A one-dimensional mixture of four Bose gases with contact repulsion

Spinless particles fill an infinite line, with ħ = 1, total density 1 and pair potentials λc δ(x − x′). We bound the ground-state energy per particle, E, at λ = 0.05, 0.2, 1 and 2.

Species | Density | Mass | c with A | c with B | c with C | c with D
A (boson) | 0.1 | 1 | 5 | 2 | 6 | 0
B (boson) | 0.4 | 1 | 2 | 2 | 2 | 0
C (boson) | 0.3 | 1.25 | 6 | 2 | 6 | 3
D (boson) | 0.2 | 5 | 0 | 0 | 3 | 4

Bounds on E and e(γ) are rounded outwards (lower ones down, upper ones up). Gaps come from the printed numbers.

A Lieb–Liniger gas of density n, inverse mass μ and coupling g has the energy density μn³e(γ)/2, with γ = g/(μn). Here e rises from γ at weak coupling to π²/3, and is enclosed from its integral equation, at the unrounded γ. The lowest state of any symmetry is bosonic, so this is a lower bound for any set of species that share μ and g. Split H into such pieces, where the μ's of those that hold a species add to at most its 1/mass, and the g's of those that hold a pair to at most its λc. The pieces' energies add to a lower bound.

λ | Piece | n | μ | g | γ | e(γ) ≥ | Energy
0.05 | ABC | 0.8 | 0.5 | 0.1 | 0.250 | 0.2009 | 0.02572
0.05 | AC | 0.4 | 0.11 | 0.05 | 1.14 | 0.7041 | 0.00248
0.05 | CD | 0.5 | 0.19 | 0.15 | 1.58 | 0.8940 | 0.01062
0.05 | A | 0.1 | 0.39 | 0.1 | 2.56 | 1.230 | 0.00024
0.05 | D | 0.2 | 0.01 | 0.05 | 25.0 | 2.823 | 0.00011
So E ≥ 0.0391. Unused coupling: AC 0.15.
0.2 | ABC | 0.8 | 0.52 | 0.4 | 0.962 | 0.6201 | 0.08255
0.2 | AC | 0.4 | 0.077 | 0.2 | 6.49 | 1.982 | 0.00488
0.2 | CD | 0.5 | 0.2 | 0.6 | 6.00 | 1.918 | 0.02398
0.2 | A | 0.1 | 0.403 | 0.4 | 9.93 | 2.305 | 0.00046
So E ≥ 0.1118. Unused coupling: AC 0.6, DD 0.2.
1 | ABC | 0.8 | 0.68 | 1.91 | 3.51 | 1.477 | 0.2571
1 | AB | 0.5 | 0.318 | 0.0876 | 0.551 | 0.3968 | 0.0079
1 | CD | 0.5 | 0.118 | 3 | 50.8 | 3.045 | 0.0225
1 | A | 0.1 | 0.002 | 3.0024 | 15000 | 3.288 | 3×10⁻⁶
1 | B | 0.4 | 0.002 | 0.0024 | 3.00 | 1.352 | 0.0001
1 | C | 0.3 | 0.002 | 1.09 | 1820 | 3.282 | 0.0001
1 | D | 0.2 | 0.082 | 1 | 61.0 | 3.084 | 0.0010
So E ≥ 0.288. Unused coupling: AB 0.0024, AC 4.09, BC 0.09.
2 | ABC | 0.8 | 0.8 | 3.8 | 5.94 | 1.910 | 0.3912
2 | AB | 0.5 | 0.2 | 0.19 | 1.90 | 1.015 | 0.0127
2 | D | 0.2 | 0.2 | 8 | 200 | 3.225 | 0.0026
So E ≥ 0.406. Unused coupling: AA 6.01, AB 0.01, AC 8.2, BB 0.01, BC 0.2, CC 8.2, CD 6.

From above, a group of species shares one Lieb–Liniger wavefunction, with μ averaged over its particles and g over its pairs. Groups that overlap are independent, and add the mean field λc n n′ for each two of their species. Separate domains divide the line; n is then the density inside one, and its energy is weighted by its share.

λ | Group | Domain (share) | n | μ | g | γ | e(γ) ≤ | Energy
0.05 | AB | 1 (0.53) | 50/53 | 1 | 0.106 | 0.112 | 0.09720 | 0.02163
0.05 | D | 1 (0.53) | 20/53 | 0.2 | 0.2 | 2.65 | 1.256 | 0.00358
0.05 | C | 2 (0.47) | 30/47 | 0.8 | 0.3 | 0.588 | 0.4185 | 0.02046
So E ≤ 0.0457.
0.2 | AB | 1 (0.54) | 25/27 | 1 | 0.424 | 0.458 | 0.3399 | 0.07285
0.2 | D | 1 (0.54) | 10/27 | 0.2 | 0.8 | 10.8 | 2.365 | 0.00649
0.2 | C | 2 (0.46) | 15/23 | 0.8 | 1.2 | 2.30 | 1.151 | 0.05875
So E ≤ 0.1381.
1 | AB | 1 (0.57) | 50/57 | 1 | 2.12 | 2.42 | 1.187 | 0.2283
1 | D | 1 (0.57) | 20/57 | 0.2 | 4 | 57.0 | 3.071 | 0.0076
1 | C | 2 (0.43) | 30/43 | 0.8 | 6 | 10.8 | 2.362 | 0.1380
So E ≤ 0.374.
2 | AB | 1 (0.6) | 5/6 | 1 | 4.24 | 5.09 | 1.784 | 0.3097
2 | D | 1 (0.6) | 1/3 | 0.2 | 8 | 120 | 3.183 | 0.0071
2 | C | 2 (0.4) | 0.75 | 0.8 | 12 | 20.0 | 2.725 | 0.1839
So E ≤ 0.501.

Method | λ = 0.05 | λ = 0.2 | λ = 1 | λ = 2
E ≥, pieces of one species (0.04 s per λ) | 0.0166 | 0.0428 | 0.091 | 0.110
E ≥, pieces of up to two species (0.08 s) | 0.0330 | 0.0911 | 0.222 | 0.295
E ≥, pieces of up to three species (0.09 s) | 0.0391 | 0.1118 | 0.288 | 0.406
E ≥, pieces of up to four species (0.1 s) | 0.0391 | 0.1118 | 0.288 | 0.406
E ≤, all independent | 0.0507 | 0.1789 | 0.772 | 1.471
E ≤, one group | 0.0512 | 0.1713 | 0.539 | 0.761
E ≤, all apart | 0.0709 | 0.2164 | 0.577 | 0.764
E ≤, best grouping | 0.0457 | 0.1381 | 0.374 | 0.501
best gap/upper bound | 14% | 19% | 23% | 19%